Free energy of the Ising ferromagnet on the square-kagome lattice

The infinite square-kagome lattice has sites A to F in each cell (x,y). The bonds are A–B, A–C, A–D, A–F(0,−1), B–C(1,0), B–E, B–F(0,−1), C–D, C–E(−1,0), D–E, D–F, E–F and their translates, where a bare letter means cell 0. Each site has a spin + or −, and δᵢⱼ is 1 for equal spins and 0 otherwise. The Boltzmann weight has a factor (3/2)^δᵢⱼ for each bond. Up to a shift of the energy's zero, that is H = −ΣJσᵢσⱼ with βJ = 0.203. Z sums these weights on a box of N sites with free boundaries. Bound p = lim (ln Z)/N, which is −βf per site.

Bounds are rounded outwards (lower ones down, upper ones up). Gaps and percentages come from the printed numbers.

The best product state found is uniform. By Gibbs–Bogoliubov, p is at least any state's entropy plus its mean log weight, here ln 2 + ln(3/2), so p ≥ 1.0986.

Order the sites by y, then x, then letter, and write the weight as a product of one factor W per site, which depends on that site and on a few earlier ones, its shield. Summing over the last site turns its W into a number R(shield), and so on backwards, so each site multiplies Z by between min R and max R. Moving a positive factor from some sites in one W to their translates in another leaves p unchanged, and can make R more even. Each site is numbered 0, and its shield 1, 2, … is the first k of its list, but always includes those before the semicolon, with which it interacts.
A: F(0,−1); B(−1,0), E(−1,0), F(1,−1), F(−1,0), F(2,−1), F(−2,0), F(3,−1), F(−3,0)
B: A, F(0,−1); F(1,−1), B(−1,0), E(−1,0), F(2,−1), F(−1,0), F(3,−1), F(−2,0)
C: A, E(−1,0), B(−1,0); B, F(1,−1), F(−1,0), F(2,−1), F(−2,0), F(3,−1)
D: C, A; B, F(1,−1), F(−1,0), F(2,−1), F(−2,0), F(3,−1), F(−3,0)
E: D, B; F(1,−1), F(−1,0), F(2,−1), F(−2,0), F(3,−1), F(−3,0), F(4,−1)
F: E, D; F(−1,0), F(1,−1), F(−2,0), B, F(2,−1), F(−3,0), F(3,−1)
Shield states are listed up to reversing all spins.

With nothing moved, only the sites that interact with site 0 matter.
A: W = (3/2)^δ₀₁, and R = 3/2 + 1 = 5/2 always.
B: W = (3/2)^(δ₀₁ + δ₀₂), so R(++) = 9/4 + 1 = 13/4, R(+−) = 2×3/2 = 3.
C: W = (3/2)^(δ₀₁ + δ₀₂ + δ₀₃), so R(+++) = 27/8 + 1 = 35/8, R(++−) = R(+−+) = R(+−−) = 9/4 + 3/2 = 15/4.
D: W = (3/2)^(δ₀₁ + δ₀₂), so R(++) = 9/4 + 1 = 13/4, R(+−) = 2×3/2 = 3.
E: W = (3/2)^(δ₀₁ + δ₀₂), so R(++) = 9/4 + 1 = 13/4, R(+−) = 2×3/2 = 3.
F: W = (3/2)^(δ₀₁ + δ₀₂), so R(++) = 9/4 + 1 = 13/4, R(+−) = 2×3/2 = 3.
Hence 5/2 × 3 × 15/4 × 3 × 3 × 3 ≤ e^(6p) ≤ 5/2 × 13/4 × 35/8 × 13/4 × 13/4 × 13/4, and 1.105 ≤ p ≤ 1.185.

At k = 1, move factors from 1,2 of B to 0,1 of A; 1,2 of D to 0,1 of C and 1,2 of F to 0,1 of E.
A: W = (3/2)^δ₀₁ · (13/12)^δ₀₁, and R = 13/8 + 1 = 21/8 always.
B: W = (3/2)^(δ₀₁ + δ₀₂) · (12/13)^δ₁₂, and R = 27/13 + 12/13 = 3 always.
C: W = (3/2)^(δ₀₁ + δ₀₂ + δ₀₃) · (13/12)^δ₀₁, so R(+++) = 117/32 + 1 = 149/32, R(++−) = R(+−+) = 39/16 + 3/2 = 63/16, R(+−−) = 13/8 + 9/4 = 31/8.
D: W = (3/2)^(δ₀₁ + δ₀₂) · (12/13)^δ₁₂, and R = 27/13 + 12/13 = 3 always.
E: W = (3/2)^(δ₀₁ + δ₀₂) · (13/12)^δ₀₁, so R(++) = 39/16 + 1 = 55/16, R(+−) = 13/8 + 3/2 = 25/8.
F: W = (3/2)^(δ₀₁ + δ₀₂) · (12/13)^δ₁₂, and R = 27/13 + 12/13 = 3 always.
Hence 21/8 × 3 × 31/8 × 3 × 25/8 × 3 ≤ e^(6p) ≤ 21/8 × 3 × 149/32 × 3 × 55/16 × 3, and 1.125 ≤ p ≤ 1.173.

At k = 3, move factors from 1,2 of A to 3,0 of B; 1,3 of A to 3,0 of E; 1,2 of B to 0,1 of A; 1,2 of C to 0,3 of A; 1,3 of C to 0,2 of A; 2,3 of C to 0,2 of E; 2,3 of D to 1,0 of B; 1,2 of D to 0,1 of C; 1,2 of E to 0,3 of D and 1,2 of F to 0,1 of E.
A: W = (3/2)^δ₀₁ · (45/46)^(δ₁₂ + δ₁₃) · (13/12)^δ₀₁ · (34/31)^(δ₀₂ + δ₀₃), so R(+++) = 1.8707 + 0.9570 = 2.8277, R(++−) = R(+−+) = 1.7435 + 1.0729 = 2.8164, R(+−−) = 1.6250 + 1.2029 = 2.8279.
B: W = (3/2)^(δ₀₁ + δ₀₂) · (46/45)^δ₀₃ · (12/13)^δ₁₂ · (48/47)^δ₀₁, so R(+++) = 2.1682 + 0.9231 = 3.0913, R(++−) = 2.1211 + 0.9436 = 3.0647, R(+−+) = 1.5660 + 1.5000 = 3.0660, R(+−−) = 1.5319 + 1.5333 = 3.0652.
C: W = (3/2)^(δ₀₁ + δ₀₂ + δ₀₃) · (31/34)^(δ₁₂ + δ₁₃) · (38/41)^δ₂₃ · (13/12)^δ₀₁, so R(+++) = 2.8171 + 0.7705 = 3.5876, R(++−) = R(+−+) = 2.22243 + 1.36765 ≈ 3.5901, R(+−−) = 1.5061 + 2.0854 = 3.5915.
D: W = (3/2)^(δ₀₁ + δ₀₂) · (47/48)^δ₂₃ · (12/13)^δ₁₂ · (39/35)^δ₀₃, so R(+++) = 2.2661 + 0.9038 = 3.1699, R(++−) = 2.0769 + 1.0286 = 3.1055, R(+−+) = 1.6714 + 1.5000 = 3.1714, R(+−−) = 1.4688 + 1.6366 = 3.1054.
E: W = (3/2)^(δ₀₁ + δ₀₂) · (46/45)^δ₀₃ · (41/38)^δ₀₂ · (35/39)^δ₁₂ · (13/12)^δ₀₁, so R(+++) = 2.41265 + 0.89744 ≈ 3.3101, R(++−) = 2.3602 + 0.9174 = 3.2776, R(+−+) = 1.6611 + 1.6184 = 3.2795, R(+−−) = 1.6250 + 1.6544 = 3.2794.
F: W = (3/2)^(δ₀₁ + δ₀₂) · (12/13)^δ₁₂, and R = 27/13 + 12/13 = 3 always.
Hence, rounding outwards, 2.8164 × 3.0647 × 3.5875 × 3.1053 × 3.2775 × 3 ≤ e^(6p) ≤ 2.8280 × 3.0914 × 3.5915 × 3.1715 × 3.3101 × 3, and 1.1419 ≤ p ≤ 1.1495.

Next, arbitrary moved factors are optimized for each side separately, the lower one by a local search. The upper bound is then the Markov entropy decomposition, which replaces the entropy per site by that of a site given its shield. Gaps are relative to Δ = p − 1.0986, the gain over uniformly random states, which is 0.0467 at the midpoint of the best bounds.
k | shield states | p ≥ | p ≤ | gap/Δ | time
1 | 13 | 1.127 | 1.165 | 81% | 0.1 s
2 | 14 | 1.127 | 1.163 | 77% | 0.1 s
3 | 24 | 1.1433 | 1.1480 | 10% | 0.1 s
4 | 48 | 1.14479 | 1.14578 | 2.1% | 0.1 s
5 | 96 | 1.14519 | 1.14538 | 0.41% | 0.2 s
6 | 192 | 1.145252 | 1.145315 | 0.13% | 0.2 s
7 | 384 | 1.1452811 | 1.1452854 | 0.0092% | 0.4 s
8 | 768 | 1.1452825 | 1.1452841 | 0.0034% | 1 s
9 | 1,536 | 1.14528322 | 1.14528333 | 0.00024% | 4 s

The Bethe approximation, 1.1394, lies 13% of Δ below the best lower bound. At k = 7, the upper bound is 1.185 with nothing moved, no better with one-site factors, 1.1453058 with pairs, no better with triples and 1.1452854 with four-site factors, as with all factors.

The local distribution that attains the k = 9 upper bound has, uncertified, ⟨δᵢⱼ⟩ = 0.622, against 0.500 in the product state. With the weight (3/2)^(δᵢⱼ) changed to w^(δᵢⱼ), w = 250/167 gives p ≤ 1.14279921 and w = 1503/1000 gives p ≤ 1.14777026. As p is convex in ln w, with slope 2⟨δᵢⱼ⟩, chords to p ≥ 1.14528322 prove 0.62162 ≤ ⟨δᵢⱼ⟩ ≤ 0.62239, averaged over bonds. For the entropy s = p − 2⟨δᵢⱼ⟩ ln(3/2) that means 0.64056 ≤ s ≤ 0.64120, out of ln 2 = 0.693.